Three-index conditions on a few orbitals: nitryl chloride (NO₂Cl), (8e, 7o)

The model geometry is planar C2v, with these bond lengths in Å: N–Cl 1.88; each N–O 1.18. Angle: O1–N–O2 133°. H is the Coulomb Hamiltonian of 8 electrons in the 7 natural orbitals of a ¹A₁ CASSCF/cc-pVDZ solution, with 16 inner orbitals (9 a₁, 2 b₁, 5 b₂) kept full. This finite model is defined by its integrals in double precision, and its lower bounds say nothing about the continuum.

Orbitals (C2v labels; main atomic weights):
1 (a₁): σ(N–O); O 2p 55%, N 2s 29%
2 (b₁): π(N–O); N 2p 55%, O 2p 44%
3 (b₂): σ(N–O); O 2p 60%, N 2p 38%
4 (a₂): nonbonding π; O 2p 99%
5 (b₁): π*(N–O); O 2p 54%, N 2p 44%
6 (a₁): σ*(N–O); O 2p 39%, N 2s 39%
7 (b₂): σ*(N–O); N 2p 42%, O 2p 34%

The determinant Φ with occupations |2222000⟩ lies at −663.5084 hartree. E is H's lowest singlet eigenvalue, in millihartree (mEh) from there, and −E will be called the correlation energy. On which orbitals must T1 and T2′ be imposed to mend the DQG lower bound?

Energy bounds are rounded outwards (lower ones down, upper ones up). The gaps and percentages that follow come from the printed numbers.

⟨H⟩ is linear in the one- and two-electron density matrices (the moments), so its minimum under conditions that every state obeys is a lower bound, here certified in interval arithmetic. The minimizing moments are called the optimum. With annihilators a, occupations n = a†a and their total N, ⟨B†B⟩ ≥ 0 for any linear combination B of monomials aa (D), a†a† (Q) or a†a (G). For aaa (T1) or a†aa (T2), the three-electron terms cancel in ⟨B†B + BB†⟩ ≥ 0. T2′ is ⟨B†B + CC†⟩ ≥ 0, where C is of type a†aa and B adds single annihilators to it. The moments are spin-invariant, and obey the sum rules ⟨X(N − 8)⟩ = ⟨XS_z⟩ = 0 for X = 1 or a†a.

Full CI (136 ¹A₁ functions) gives a state Ψ with the leading weights |2222000⟩ 0.928, |2220200⟩ 0.030, |2211110⟩ 0.0093, |2112101⟩ 0.0061, |1122110⟩ 0.0056, |2022200⟩ 0.0053 and occupations 1.981, 1.975, 1.971, 1.924, 0.100, 0.029, 0.019. Ψ proves E ≤ −135.841 and is numerically exact, so a lower bound's gap to that is its own slack. DQG gives E ≥ −146.79 in 0.05 s, a gap of 10.949 mEh, or 8.1% of the correlation energy.

Restricted to k orbitals, T1 and T2′ are matrices with one row for each operator, or k(2k² − k + 1) spin-adapted rows. The DQG optimum, with (uncertified) occupations 1.979, 1.967, 1.969, 1.916, 0.113, 0.034, 0.023, violates them by over 10⁻⁵ on 1 of the 21 pairs, 14 of the 35 triples and 31 of the 35 quadruples of orbitals. An eigenvalue is the least value of a condition's mean square over B with coefficients of norm 1. Each line below adds the conditions on one of the most violated sets to DQG, or on all sets of a size at once, as separate matrices.
orbitals | rows | lowest eigenvalue | E ≥ | DQG gap closed
{4,6} | 14 | −0.00049 | −146.79 | 0%
{2,4,6} | 48 | −0.0023 | −146.74 | 0.5%
{2,3,5} | 48 | −0.0013 | −146.75 | 0.4%
{3,6,7} | 48 | −0.0013 | −146.59 | 1.8%
{2,4,6,7} | 116 | −0.0043 | −146.49 | 2.7%
{3,4,5,6} | 116 | −0.0031 | −146.54 | 2.3%
{2,3,4,6} | 116 | −0.0028 | −146.71 | 0.7%
{2,4,5,6} | 116 | −0.0027 | −146.50 | 2.6%
all pairs | 294 | – | −146.79 | 0%
all triples | 1680 | – | −146.09 | 6.4%
all quadruples | 4060 | – | −144.75 | 19%

Now grow the best of those quadruples, 2 [π(N–O)], 4 [nonbonding π] and 6, 7 [σ*(N–O)], by adding each time the orbital that exposes the lowest eigenvalue. With 116 rows on {2,4,6,7} (0.07 s), E ≥ −146.49: 2.7% of the DQG gap is closed.

Adding orbital 1, 3 or 5 would expose an eigenvalue of −0.00063, −0.0018 or −0.0020, so 5 [π*(N–O)] is next. The previous optimum violates T1 on the enlarged set. Take B₁ = a₆↑a₅↑a₂↑ and B₂ = a₇↑a₅↑a₄↑ (braces are anticommutators).
rounded mean of | Ψ | optimum
{B₁†, B₁} = n₂↑n₅↑n₆↑ + (1−n₂↑)(1−n₅↑)(1−n₆↑) = 1 − n₂↑ − n₅↑ − n₆↑ + n₂↑n₅↑ + n₂↑n₆↑ + n₅↑n₆↑ | 0.0028 | 0.0030
{B₂†, B₂} = n₄↑n₅↑n₇↑ + (1−n₄↑)(1−n₅↑)(1−n₇↑) | 0.0015 | 0.0017
{B₁†, B₂} = [n₅↑ + (1−n₅↑)]a†₂↑a†₆↑a₇↑a₄↑ = a†₂↑a†₆↑a₇↑a₄↑ | −0.0018 | −0.0033
In the last column the cross term's size exceeds the Cauchy–Schwarz limit √(0.0030×0.0017) = 0.0023. For B = B₁ + B₂, ⟨B†B + BB†⟩ = 0.0030 + 0.0017 − 2×0.0033 = −0.0019, against 0.0007 in Ψ.
The previous optimum violates T2′ on the enlarged set. Take B₁ = a†₄↓a₄↑a₂↑ and B₂ = a†₄↓a₅↑a₄↑.
rounded mean of | Ψ | optimum
{B₁†, B₁} = n₂↑n₄↑(1−n₄↓) + (1−n₂↑)(1−n₄↑)n₄↓ = n₄↓ + n₂↑n₄↑ − n₂↑n₄↓ − n₄↑n₄↓ | 0.0058 | 0.0042
{B₂†, B₂} = n₄↑(1−n₄↓)n₅↑ + (1−n₄↑)n₄↓(1−n₅↑) | 0.0008 | 0.0011
{B₁†, B₂} = −[n₄↑(1−n₄↓) − (1−n₄↑)n₄↓]a†₂↑a₅↑ = −(n₄↑ − n₄↓)a†₂↑a₅↑ | 0.0016 | 0.0026
In the last column the cross term's size exceeds the Cauchy–Schwarz limit √(0.0042×0.0011) = 0.0021. For B = B₁ − 2B₂, ⟨B†B + BB†⟩ = 0.0042 + 4×0.0011 − 4×0.0026 = −0.0018, against 0.0026 in Ψ. With 230 rows on {2,4,5,6,7} (0.1 s), E ≥ −145.83: 8.8% of the DQG gap is closed.

Adding orbital 1 or 3 would expose an eigenvalue of −0.0019 or −0.0050, so 3 [σ(N–O)] is next. The previous optimum violates T1 on the enlarged set. For B = a₇↑a₆↑a₃↑, {B†, B} = n₃↑n₆↑n₇↑ + (1−n₃↑)(1−n₆↑)(1−n₇↑) = 1 − n₃↑ − n₆↑ − n₇↑ + n₃↑n₆↑ + n₃↑n₇↑ + n₆↑n₇↑ has the mean 0.0002 in Ψ, but −0.0017 in that optimum.
The previous optimum violates T2′ on the enlarged set. Take B₁ = a†₅↓a₇↑a₆↑, B₂ = a†₂↓a₆↑a₃↑ and B₃ = a†₄↓a₇↑a₃↑.
rounded mean of | Ψ | optimum
{B₁†, B₁} = (1−n₅↓)n₆↑n₇↑ + n₅↓(1−n₆↑)(1−n₇↑) = n₅↓ − n₅↓n₆↑ − n₅↓n₇↑ + n₆↑n₇↑ | 0.0405 | 0.0446
{B₂†, B₂} = (1−n₂↓)n₃↑n₆↑ + n₂↓(1−n₃↑)(1−n₆↑) | 0.0073 | 0.0070
{B₃†, B₃} = n₃↑(1−n₄↓)n₇↑ + (1−n₃↑)n₄↓(1−n₇↑) | 0.0054 | 0.0028
{B₁†, B₂} = −[n₆↑ + (1−n₆↑)]a†₂↓a†₇↑a₅↓a₃↑ = −a†₂↓a†₇↑a₅↓a₃↑ | 0.0052 | 0.0066
{B₁†, B₃} = [n₇↑ + (1−n₇↑)]a†₄↓a†₆↑a₅↓a₃↑ = a†₄↓a†₆↑a₅↓a₃↑ | −0.0095 | −0.0124
{B₂†, B₃} = −[n₃↑ + (1−n₃↑)]a†₄↓a†₆↑a₇↑a₂↓ = −a†₄↓a†₆↑a₇↑a₂↓ | 0.0015 | 0.0021
For B = B₁ − B₂ + 2B₃, the last column gives ⟨B†B + BB†⟩ = 0.0446 + 0.0070 + 4×0.0028 − 2×0.0066 − 4×0.0124 − 4×0.0021 = −0.0084, against 0.0150 in Ψ. With 402 rows on {2,3,4,5,6,7} (0.2 s), E ≥ −143.23: 33% of the DQG gap is closed.

Orbital 1 [σ(N–O)] comes last. The previous optimum violates T1 on the enlarged set. Take B₁ = a₇↑a₁↓a₁↑ and B₂ = a₆↑a₃↑a₁↓.
rounded mean of | Ψ | optimum
{B₁†, B₁} = n₁↑n₁↓n₇↑ + (1−n₁↑)(1−n₁↓)(1−n₇↑) = 1 − n₁↑ − n₁↓ − n₇↑ + n₁↑n₁↓ + n₁↑n₇↑ + n₁↓n₇↑ | 0.0078 | 0.0088
{B₂†, B₂} = n₁↓n₃↑n₆↑ + (1−n₁↓)(1−n₃↑)(1−n₆↑) | 0.0062 | 0.0036
{B₁†, B₂} = −[n₁↓ + (1−n₁↓)]a†₁↑a†₇↑a₆↑a₃↑ = −a†₁↑a†₇↑a₆↑a₃↑ | −0.0062 | −0.0068
In the last column the cross term's size exceeds the Cauchy–Schwarz limit √(0.0088×0.0036) = 0.0056. For B = B₁ + 2B₂, ⟨B†B + BB†⟩ = 0.0088 + 4×0.0036 − 4×0.0068 = −0.0040, against 0.0078 in Ψ.
The previous optimum violates T2′ on the enlarged set. Take B₁ = a†₂↓a₅↑a₁↑ and B₂ = a†₁↓a₅↑a₂↑.
rounded mean of | Ψ | optimum
{B₁†, B₁} = n₁↑(1−n₂↓)n₅↑ + (1−n₁↑)n₂↓(1−n₅↑) = n₂↓ − n₁↑n₂↓ + n₁↑n₅↑ − n₂↓n₅↑ | 0.0111 | 0.0120
{B₂†, B₂} = (1−n₁↓)n₂↑n₅↑ + n₁↓(1−n₂↑)(1−n₅↑) | 0.0020 | 0.0009
{B₁†, B₂} = −[n₅↑ + (1−n₅↑)]a†₁↑a†₁↓a₂↓a₂↑ = −a†₁↑a†₁↓a₂↓a₂↑ | −0.0021 | −0.0048
In the last column the cross term's size exceeds the Cauchy–Schwarz limit √(0.0120×0.0009) = 0.0033. For B = B₁ + 2B₂, ⟨B†B + BB†⟩ = 0.0120 + 4×0.0009 − 4×0.0048 = −0.0036, against 0.0107 in Ψ. With 644 rows on {1,2,3,4,5,6,7} (0.5 s), E ≥ −136.455: 94% of the DQG gap is closed, and 0.614 mEh (0.45% of the correlation energy) is left.

Leaving one orbital out loses part of the full gain, from DQG to T1 and T2′ on all orbitals:
orbital | occupation in Ψ | E ≥ | share of the full gain lost
1 [σ(N–O)] | 1.981 | −143.23 | 66%
2 [π(N–O)] | 1.975 | −143.80 | 71%
3 [σ(N–O)] | 1.971 | −144.72 | 80%
4 [nonbonding π] | 1.924 | −142.66 | 60%
5 [π*(N–O)] | 0.100 | −142.46 | 58%
6 [σ*(N–O)] | 0.029 | −144.12 | 74%
7 [σ*(N–O)] | 0.019 | −143.91 | 72%